How small can Sn²²⁺ be?

Sn²²⁺ (nickel-like tin) has 28 electrons and a fixed nucleus, with H = Σᵢ(−½∇ᵢ² − 50/rᵢ) + W (continuum, nonrelativistic, atomic units), where W sums 1/rᵢⱼ over 378 pairs. What do bounds on energies prove about ⟨Σrᵢ⟩, ⟨Σrᵢ²⟩ and ⟨Σ1/rᵢ²⟩ in an exact ground state, of energy E?

Bounds are rounded outwards (lower ones down, upper ones up), as are the two percentages that pin ⟨Σ1/rᵢ²⟩. The gap and percentages come from the printed numbers.

The Hartree–Fock determinant [Ar] 3d¹⁰ ¹S gives E ≤ −5811. So for an observable A and any number t, a lower bound L on H + tA gives, in the ground state, t⟨A⟩ ≥ L − E ≥ L + 5811. Smearing the 28 electrons to Gaussians of width s lowers their repulsion, and their difference from a screening charge (charges q shaped like exp(−r²/a²)) has a positive Coulomb energy. Dropping that square gives Onsager's inequality W ≥ Σᵢu(rᵢ) − D, with u(r) = maxₛ[Σq erf(r/√(a² + s²))/r − 1/(√(2π)s)] and D = ΣΣqq′/√(π(a² + a′²)). That leaves independent electrons, whose lowest levels we add up. At t = 0, (q, a) = (2, 0.032), (6.9, 0.098), (18.8, 0.28) gives D ≤ 1542.27 (the unrounded sum of self-energies near 49.9, 194, 504 and cross terms near 151, 151, 493). At a few radii, with one term for each Gaussian and the smeared electron's self-energy last, adding the terms as rounded:

r | best s | u(r) | screened charge 50 − ru
0.02 | 0.022 | 53 + 77 + 75 − 18 = 187 | 46.3
0.05 | 0.031 | 35.5 + 70.2 + 74.5 − 12.9 = 167.3 | 41.6
0.1 | 0.046 | 19.8 + 55.8 + 71.8 − 8.7 = 138.7 | 36.1
0.2 | 0.077 | 10.0 + 33.7 + 63.0 − 5.2 = 101.5 | 29.7
0.5 | 0.18 | 4.00 + 13.79 + 36.33 − 2.22 = 51.90 | 24.1
1 | 0.44 | 2.00 + 6.89 + 18.67 − 0.91 = 26.65 | 23.4

Lower bounds on the filled levels of −½∇² − 50/r + u are 1s² −1069.81, 2s² −182.04, 2p⁶ −173.18, 3s² −54.82, 3p⁶ −51.00, 3d¹⁰ −43.77, so E ≥ −4396.12 − 1542.27 ≥ −5939. That gap, 128 or 2.2% of the upper bound's size, gets divided by t, so t can't be small, while a large t distorts the atom.

The virial theorem puts the kinetic energy at T ≤ 5939. Hardy's inequality gives ⟨Σ1/rᵢ²⟩ ≤ 8T ≤ 47512. Filling oscillator shells, 2 × 1.5 + 6 × 2.5 + 12 × 3.5 + 8 × 4.5 = 96, gives ⟨Σrᵢ²⟩ ≥ 96²/2T ≥ 0.77. Filling hydrogenic ones gives ⟨Σ1/rᵢ⟩ ≤ 2√((2/2 + 8/8 + 18/18)T) ≤ 267, so ⟨Σrᵢ⟩ ≥ 28²/267 ≥ 2.93. Adding tA to the one-electron potential, and refitting the screening, gives, around the best t:

A | t | L | ⟨A⟩
Σ1/rᵢ² | −0.015 | −6142 | ≤ 22067
Σ1/rᵢ² | −0.03 | −6378 | ≤ 18900
Σ1/rᵢ² | −0.07 | −7274 | ≤ 20900
Σ1/rᵢ² | 0.03 | −5602 | ≥ 6966
Σ1/rᵢ² | 0.07 | −5251 | ≥ 8000
Σ1/rᵢ² | 0.15 | −4739 | ≥ 7146
Σrᵢ | 100 | −5327 | ≥ 4.84
Σrᵢ | 200 | −4773 | ≥ 5.19
Σrᵢ | 500 | −3285 | ≥ 5.05
Σrᵢ² | 200 | −5587 | ≥ 1.12
Σrᵢ² | 500 | −5178 | ≥ 1.26
Σrᵢ² | 1000 | −4619 | ≥ 1.19

With the term 500r², (q, a) = (1.7, 0.029), (5.8, 0.085), (20.3, 0.21) gives D ≤ 1874.50 and, per electron, the lower bounds 1s² −1045.85, 2s² −155.97, 2p⁶ −148.12, 3d¹⁰ −1.00, 3s² −0.42, 3p⁶ 0.09, so H + tA ≥ −3302.66 − 1874.50 ≥ −5178. Hence ⟨Σrᵢ²⟩ ≥ (−5178 + 5811)/500 ≥ 1.26.

With the term 200r, (q, a) = (1.8, 0.03), (6.2, 0.088), (19.8, 0.22) gives D ≤ 1829.44 and, per electron, the lower bounds 1s² −1043.19, 2s² −142.15, 2p⁶ −135.89, 3s² 11.43, 3p⁶ 12.83, 3d¹⁰ 14.31, so H + tA ≥ −2943.08 − 1829.44 ≥ −4773. Hence ⟨Σrᵢ⟩ ≥ (−4773 + 5811)/200 ≥ 5.19.

The term −0.03/r² lowers the effective l of s states to √(¼ − 0.06) − ½ = −0.064. Then (q, a) = (2, 0.029), (7.1, 0.094), (18.8, 0.28) gives D ≤ 1596.10 and, per electron, the lower bounds 1s² −1237.46, 2s² −197.38, 2p⁶ −175.69, 3s² −57.61, 3p⁶ −51.20, 3d¹⁰ −43.49, so H + tA ≥ −4781.14 − 1596.10 ≥ −6378. Hence ⟨Σ1/rᵢ²⟩ ≤ (−6378 + 5811)/(−0.03) ≤ 18900.

For comparison, per electron in the determinant's (not canonical) orbitals:

subshell | ⟨1/r²⟩ | ⟨r⟩ | ⟨r²⟩
1s | 4914 | 0.0304 | 0.00124
2s | 523 | 0.131 | 0.0201
2p | 174 | 0.112 | 0.0152
3s | 106 | 0.346 | 0.136
3p | 34.9 | 0.336 | 0.130
3d | 19.4 | 0.305 | 0.110
sum over all 28 | 12533 | 6.75 | 2.29

So ⟨Σ1/rᵢ²⟩, of which 1s supplies 78%, is pinned between 63% and 151% of the determinant's value. The bound on ⟨Σrᵢ⟩ reaches 77% (from T alone, 43%), and that on ⟨Σrᵢ²⟩, of which 3d supplies 48%, reaches 55% (from T alone, 34%). Neither gets an upper bound, since for t < 0 the energy is unbounded below.